Weighted clusters for the spin-1/2 Heisenberg model on the bond-decorated hyperoctagon lattice

Spins 1/2 sit on the infinite hyperoctagon lattice with an extra site on every bond. Its 3D cell has ten sites (A1 to A4, B1 to B6), and B5(0,1,0) is B5 shifted by (0,1,0) cells. Each cell's twelve bonds are equivalent, with J = 1: A1–B1, A1–B5(0,1,0), A1–B6, A2–B1, A2–B2, A2–B3, A3–B2, A3–B4, A3–B5, A4–B3, A4–B4(−1,0,0), A4–B6(0,0,1).
H = Σ J Sᵢ·Sⱼ counts each bond once, with ħ = 1. Bound the ground-state energy per site, e.

Bounds are rounded outwards (lower ones down, upper ones up), and a tiny safety margin can shift even round values. Unless stated otherwise, gaps and percentages come from the printed numbers.

Let c be the mean of ⟨S·S⟩ over the bonds. Then e = 1.2 c. Adding angular momenta shows 3c ≥ −5/4 on a three-arm star (A1, B1, B6, B5(0,1,0)). Multiplying by 0.4 gives e ≥ −0.5000.

Any state bounds e from above. These repeat a unit along the given cell vectors, perhaps with commuting or disjoint gates on top, so that interval arithmetic can evaluate them on the infinite lattice.
optimized unit | repeated by | e ≤
ten unentangled spins | (1,0,0) (0,1,0) (0,0,1) | −0.3 + 10⁻⁶
ten spins with 12 commuting gates exp(−iθSᶻSᶻ), one a bond, in local axes | (1,0,0) (0,1,0) (0,0,1) | −0.4423
one 12-site and one 8-site cluster | (1,1,2) (1,0,0) (0,1,0) | −0.4288
two 10-site clusters joined by four 4-site gates | (1,1,0) (1,0,1) (0,1,1) | −0.4607

For Anderson's cluster bound, spread one cell's total coupling, 12 for c, over the matching terms in a cluster, to make an operator W. Averaged over its symmetry copies, ⟨W⟩ = 10e in the ground state, so e ≥ λ/10 for its lowest eigenvalue λ. The weights can be tuned, and other terms added with weights that cancel over equivalent places, since neither changes that average. These are six of 34 clusters tried with tuned weights, each the best trade-off of bound and simplicity in its size range, except III, picked as a weaker contrast:
I, A1 with its three neighbours: A1, B1, B6, B5(0,1,0)
II, B1 with its two neighbours and four further sites: B1, A1, A2, B2, B3, B6, B5(0,1,0)
III, A1 with its three neighbours and three further sites: A1, B1, B6, B5(0,1,0), A2, A3(0,1,0), A4(0,0,−1)
IV, a bond with its three neighbours and six further sites: A1, B1, A2, B6, B5(0,1,0), A3(0,1,0), A4(0,0,−1), B4(0,1,0), B4(−1,0,−1), B2(0,1,0), B3(0,0,−1)
V, A1 with its three neighbours and nine further sites: A1, B1, B6, B5(0,1,0), A2, A3(0,1,0), A4(0,0,−1), B2, B3, B2(0,1,0), B3(0,0,−1), B4(0,1,0), B4(−1,0,−1)
VI, A1 with its three neighbours and ten further sites: A1, B1, B6, B5(0,1,0), A3(0,1,0), A4(0,0,−1), B2(0,1,0), B3(0,0,−1), B4(0,1,0), B4(−1,0,−1), A2(0,1,0), A2(0,0,−1), A3(−1,0,−1), A4(1,1,0)

The table has certified lower bounds on e, with the number of free weights in brackets. The gap is from a row's best bound to the best trial state's energy, relative to that energy's magnitude, 0.4607.
cluster | sites | bonds | equal weights | tuned weights | added pair terms | added four-site terms | gap | seconds
I | 4 | 3 | −0.5001 | none free | none free | none free | 8.6% | <0.1
II | 7 | 6 | −0.4909 | −0.4861 (1) | −0.4793 (2) | −0.4792 (3) | 4.0% | <0.1
III | 7 | 6 | −0.5654 | −0.4967 (1) | none free | none free | 7.8% | <0.1
IV | 11 | 10 | −0.5064 | −0.4804 (5) | −0.4705 (19) | not run | 2.1% | 0.4
V | 13 | 12 | −0.4848 | −0.4770 (2) | −0.4696 (5) | −0.4683 (29) | 1.6% | 6
VI | 14 | 13 | −0.5504 | −0.4802 (6) | −0.4691 (28) | not run | 1.8% | 6
On V, tuned weights close 32% of the gap from −0.4848, added pair terms 31% and added four-site terms 5.4%.

Number the sites of V from 1 to 13. Each row's terms share its weight evenly.
for | terms | equal weight | mean in a ground state of that W | tuned weight
c | 1–2, 1–3, 1–4 | 3 | −0.394 | 5.9
c | 2–5, 3–7, 4–6 | 3 | −0.332 | 2.9
c | 5–8, 5–9, 6–10, 6–12, 7–11, 7–13 | 6 | −0.445 | 3.2
Equal weights let c be −0.445 on 5–8 but −0.332 on the equivalent 2–5. Tuning gives these two terms the weights 0.53 and 0.97, and both means become −0.398 in a mixture of the tuned W's lowest states. For total Sᶻ = 1/2, 3/2, 5/2, 7/2, 9/2, W's lowest levels are −4.7695, −4.7695, −4.7695, −3.7716, −2.5008, and no other sector goes below the least of them. With these rounded weights, interval Cholesky factorization proves W ≥ −4.7696, so e ≥ −0.4770.

That optimum still tells apart operators that the lattice makes equivalent. Added terms equalize the sets (a) and (b) in turn.
set | added terms | mean just before its turn | weight
(a) | S·S on 1–8, 1–9, 1–10, 1–11, 1–12, 1–13 | −0.139 | 2.5
(a) | S·S on 2–6, 2–7, 3–5, 3–6, 4–5, 4–7 | −0.171 | −2.5
(b) | S·S on 2–3, 2–4, 3–4 | 0.202 | −2
(b) | S·S on 2–8, 2–9, 3–11, 3–13, 4–10, 4–12 | 0.218 | 1.7
(b) | S·S on 8–9, 10–12, 11–13 | 0.250 | 0.3
The three earlier weights are now 8.6, 2.3, 1.1. With this rounding, W ≥ −4.6965, so e ≥ −0.4697, a gain of 0.0073. With unrounded weights, the two steps bring 59% and 41% of the gain. The table's −0.4696 comes from a separate certificate, with the weights tuned to seven decimals.

The best lower bound is the table's entry for V with added four-site terms, whose certificate isn't printed. So −0.4683 ≤ e ≤ −0.4607, which is 0.1607 to 0.1683 below the unentangled state's −0.3. Quantum Monte Carlo on 640 sites at temperature 1/40 gives an uncertified −0.4645 ± 0.0001, 50% of the way from the lower bound to the upper.